Lowest energy at 6 flux quanta per cell in a square lattice with plane group p4

A spinless charge in the infinite plane has H = (−i∇ − A)² + V, with

V = 0.2 C₁ + 0.05 C₂ + 0.1 C₃
C₁ = cos x cos y
C₂ = cos 2x + cos 2y
C₃ = cos(2x − y) + cos(x + 2y)

Lengths are in units of a/2π and energies of (2πħ/a)²/2m, for a square of side a. Reciprocal vectors G = (h, j) have integer entries, and |G|² = h² + j². The field B = curl A is uniform, and B times the cell's area is 2π × 6. Bound the bottom E₀ of the spectrum.

Bounds are rounded outwards (lower ones down, upper ones up) unless marked ≈, and the factors exp(−X/2) and √(1 − exp(−X)) below are rounded up. Percentages come from the printed numbers.

The cell's area is 4π², so B ≈ 0.9549297, and without V the Landau levels are (2n + 1)B. Term by term V ≥ −(0.2×1 + 0.05×2 + 0.1×2) = −0.5, and subdividing the cell proves V ≥ v = −0.284. Hence E₀ ≥ B + v ≥ 0.6709. By the diamagnetic inequality, E₀ is also at least its value with no field, which plane waves put above −0.0074. To mix the two, let K = (−i∇ − A)² ≥ B and write H = 0.9K + (0.1K + V). The bracket is at least the bottom of −0.1∇² + V, which plane waves put above −0.0582. So E₀ ≥ 0.9B − 0.0582 ≥ 0.8012, better than either.

Let P project on the lowest Landau level. It turns a wave exp(iG·r) into exp(−X/2) times a unitary, with X = |G|²/2B. These are the waves of V and V²:

wave | G² | sum of coefficients' sizes ≤ | X | exp(−X/2) ≤
C₁ | 2 | 1 | 1.047 | 0.593
C₂ | 4 | 2 | 2.094 | 0.351
C₃ | 5 | 2 | 2.618 | 0.271
C₄ = cos x + cos y | 1 | 2 | 0.524 | 0.770
C₅ = cos(2x + y) + cos(x − 2y) | 5 | 2 | 2.618 | 0.271
C₆ = cos 2x cos 2y | 8 | 1 | 4.19 | 0.124
C₇ = cos 3x + cos 3y | 9 | 2 | 4.71 | 0.095
C₈ = cos(3x + y) + cos(x − 3y) | 10 | 2 | 5.24 | 0.073
C₉ = cos(3x − y) + cos(x + 3y) | 10 | 2 | 5.24 | 0.073
C₁₀ = cos(3x + 2y) + cos(2x − 3y) | 13 | 2 | 6.81 | 0.034
C₁₁ = cos(3x − 2y) + cos(2x + 3y) | 13 | 2 | 6.81 | 0.034
C₁₂ = cos 4x + cos 4y | 16 | 2 | 8.38 | 0.016
C₁₃ = cos(4x − y) + cos(x + 4y) | 17 | 2 | 8.90 | 0.012
C₁₄ = cos(4x − 2y) + cos(2x + 4y) | 20 | 2 | 10.5 | 0.006

So ‖PVP‖ ≤ 0.2×0.593 + 0.1×0.351 + 0.2×0.271 = 0.2079. Each wave leaks out of the level with amplitude √(1 − exp(−X)), so the squared coupling to higher levels is at most (0.2×0.806 + 0.1×0.937 + 0.2×0.963)² ≤ 0.2003. It's also at most ‖PV²P‖, and
V² = 0.0225 + 0.02 C₁ + 0.01 C₂ + 0.015 C₄ + 0.015 C₅ + 0.015 C₆ + 0.01 C₇ + 0.015 C₈ + 0.005 C₉ + 0.005 C₁₀ + 0.01 C₁₁ + 0.00125 C₁₂ + 0.005 C₁₃ + 0.005 C₁₄
makes that at most 0.0225 + 0.02×0.593 + 0.02×0.351 + 0.03×0.77 + 0.03×0.271 + 0.015×0.124 + 0.02×0.095 + 0.03×0.073 + 0.01×0.073 + 0.01×0.034 + 0.02×0.034 + 0.0025×0.016 + 0.01×0.012 + 0.01×0.006 ≤ 0.0806. The two blocks of H are at least B − 0.2079 ≥ 0.74702 and 3B + v ≥ 2.58078. The 2×2 matrix with that diagonal and squared coupling 0.0806 gives E₀ ≥ 0.7040, which is no improvement. From above, the level's Gaussian state damps each wave by exp(−X). Centred at (0, 1)π, where C₁ ≈ −1.00, C₂ ≈ 2.00 and C₃ ≈ 0, it gives E₀ ≤ 0.8971.

The unitaries for (1, 0) and (0, 1) commute up to exp(±2πi × 1/6), so they reduce to 6×6 clock and shift matrices, times phases exp(iθ₁) and exp(iθ₂). Now let P keep N levels. At each θ, Ritz's method gives an upper bound. Any E < (2N + 1)B + v is a lower one if no eigenvalue falls below it on subtracting [PV²P − (PVP)²]/[(2N + 1)B + v − E] (Schur). The best state's energy is stationary in θ, so a grid of half-spacing δ misses it by at most ½Σ|V(G)|(|h| + |j|)²δ² ≈ 1.50δ², an allowance that the lower bounds include.

N | (2N + 1)B + v | E₀ ≥ | E₀ ≤ | width/(B − E₀) | allowance for θ | time
1 | 2.58 | 0.8599 | 0.8671 | 8.0% | 0.00014 | 0.5 s
2 | 4.49 | 0.8634 | 0.8664 | 3.3% | 1.6×10⁻⁵ | 0.7 s
4 | 8.31 | 0.86443 | 0.86523 | 0.88% | 1.6×10⁻⁵ | 1.0 s
8 | 15.95 | 0.864503 | 0.864524 | 0.023% | 1.6×10⁻⁵ | 2.6 s

So 0.864503 ≤ E₀ ≤ 0.864524, and the lattice lowers the energy by between 0.090405 and 0.090427. The lowest level's upper bound alone finds 97% of the proved 0.090405. At other fields:

flux quanta | B | E₀ | B − E₀
0 | 0 | [−0.0074, −0.0073] | [0.0073, 0.0074]
3 | 0.47746 | [0.4138, 0.4140] | [0.0634, 0.0637]
6 | 0.9549297 | [0.864503, 0.864524] | [0.090405, 0.090427]
12 | 1.90986 | [1.7828, 1.7833] | [0.1265, 0.1271]